How much charge puts OH⁸⁺'s 1sσ level at −28.125?

An electron in ℝ³ has H = −½Δ − λ(8/r_A + 1/r_B) in atomic units, with A and B fixed 0.4 apart. 1sσ is the lowest level with axial angular momentum 0. We enclose the coupling λ at which its energy is −28.125.

Bounds are rounded outwards (lower ones down, upper ones up), and the denominator ⟨P·WP⟩ is rounded down. Gaps come from the printed bounds.

Put ξ = (r_A+r_B)/0.4, η = (r_B−r_A)/0.4 and ψ = e^(−1.5ξ)P(ξ,η). Times 2r_Ar_B, the equation becomes LP = λWP, with W = 3.6ξ + 2.8η ≥ 0.8 and
LP = −(ξ²−1)(P_ξξ − 3P_ξ) − 2ξ(P_ξ − 1.5P) − (1−η²)(P_ηη − 2.25P) + 2ηP_η.
L is symmetric for the weight e^(−3ξ), under which ξ and η are independent, with ⟨ξ⟩ = 4/3, ⟨ξ²⟩ = 17/9, ⟨η²⟩ = 1/3, ⟨η⁴⟩ = 1/5, ⟨η⁶⟩ = 1/7, ⟨η⁸⟩ = 1/9, ⟨η¹⁰⟩ = 1/11 and ⟨η¹²⟩ = 1/13.

λ is the lowest eigenvalue of this problem, and Temple's bound needs a floor ρ under the second. The values of 1/λ are the eigenvalues of the attraction relative to −½Δ + 28.125. For one charge Z they are (2/15)Z times 1 (once), 1/2, 1/3, …, from hydrogen's levels at m = 0. By Weyl's inequality, the sum's second is at most A's second plus B's first. So 1/λ₂ ≤ (16/15)(1/2) + (2/15)(1), and ρ = 3/2 will do. Adding the two top ones already gives λ ≥ 5/6.

L acts as
L(1) = 2.25 + 3ξ − 2.25η²,
L(η) = 4.25η + 3ξη − 2.25η³,
L(η²) = −2 + 8.25η² + 3ξη² − 2.25η⁴,
L(η³) = −6η + 14.25η³ + 3ξη³ − 2.25η⁵,
L(η⁴) = −12η² + 22.25η⁴ + 3ξη⁴ − 2.25η⁶,
so P = 6 + 8η + 6η² + 3η³ + η⁴ has LP = 1.5 + 18ξ + 16η + 24ξη + 24η² + 18ξη² + 24.75η³ + 9ξη³ + 8.75η⁴ + 3ξη⁴ − 6.75η⁵ − 2.25η⁶ and WP = 21.6ξ + 16.8η + 28.8ξη + 22.4η² + 21.6ξη² + 16.8η³ + 10.8ξη³ + 8.4η⁴ + 3.6ξη⁴ + 2.8η⁵.
Then ⟨P·LP⟩/⟨P·WP⟩ ≈ 614.9550/683.6800, the mean, is between 0.89947 and 0.89948, so λ ≤ 0.89948. The residual f = LP − 0.9WP is
1.5 − 1.44ξ + 0.88η − 1.92ξη + 3.84η² − 1.44ξη² + 9.63η³ − 0.72ξη³ + 1.19η⁴ − 0.24ξη⁴ − 9.27η⁵ − 2.25η⁶.
Averaged over η, f² is about 10.774 − 15.748ξ + 5.9699ξ², and its exact coefficients give ⟨f²⟩ ≤ 1.06. The variance is at most ⟨f²/W⟩/⟨P·WP⟩, and W ≥ 0.8 puts that under 1.06/(0.8×683.6800) ≤ 0.00194. Temple's bound, mean − variance/(ρ − mean), is λ ≥ 0.89947 − 0.00194/(3/2 − 0.89948) ≥ 0.8962.

Goerisch's device recovers what W ≥ 0.8 wastes: for any polynomial w, ⟨f²/W⟩ ≤ 2⟨fw⟩ − ⟨Ww²⟩ + ⟨(f−Ww)²⟩/0.8. From 1.33 at w = 0, the best w of degrees (0,1) in ξ and η gives 1.26 (λ ≥ 0.89640), (1,2) gives 0.569 (λ ≥ 0.89808), (1,4) gives 0.387 (λ ≥ 0.89852), (2,6) gives 0.247 (λ ≥ 0.89886) and (4,8) gives 0.236 (λ ≥ 0.89889).

At w = 0, dropping any term but the 6 from 6 + 8η + 6η² + 3η³ + η⁴ leaves only λ ≤ 1.05 without 8η, [0.247, 0.944] without 6η², [0.746, 0.909] without 3η³ and [0.884, 0.900] without η⁴.

Lehmann's method maximizes Temple's bound over all P of given degrees in ξ and η, still with ρ = 3/2. The small w has the same degrees as P, and the large w, which the gap refers to, one more in ξ and two more in η. Each row raises whichever degree turns out to help more.
degrees | λ ≥ (small w) | λ ≥ (large w) | λ ≤ | gap/λ | time
(0,0) | none | 0.531 | 1.146 | 68% | 1 ms
(0,1) | 0.614 | 0.851 | 0.943 | 10% | 2 ms
(0,2) | 0.862 | 0.889 | 0.904 | 1.7% | 3 ms
(0,3) | 0.8932 | 0.8978 | 0.8997 | 0.21% | 4 ms
(0,4) | 0.89727 | 0.89902 | 0.89943 | 0.046% | 6 ms
(1,4) | 0.899016 | 0.899213 | 0.899306 | 0.010% | 20 ms
(1,5) | 0.899198 | 0.899278 | 0.899300 | 0.0024% | 20 ms
(2,5) | 0.8992819 | 0.8992923 | 0.8992964 | 0.00046% | 50 ms
(2,6) | 0.8992878 | 0.8992943 | 0.8992963 | 0.00022% | 60 ms

By scaling, charges 8 and 1 at the distance 0.4λ have the energy (−28.125)/λ². By the virial theorem, distance times energy falls as they part, so OH⁸⁺ at 0.4 has 1sσ below (−28.125)/0.899297 ≤ −31.27.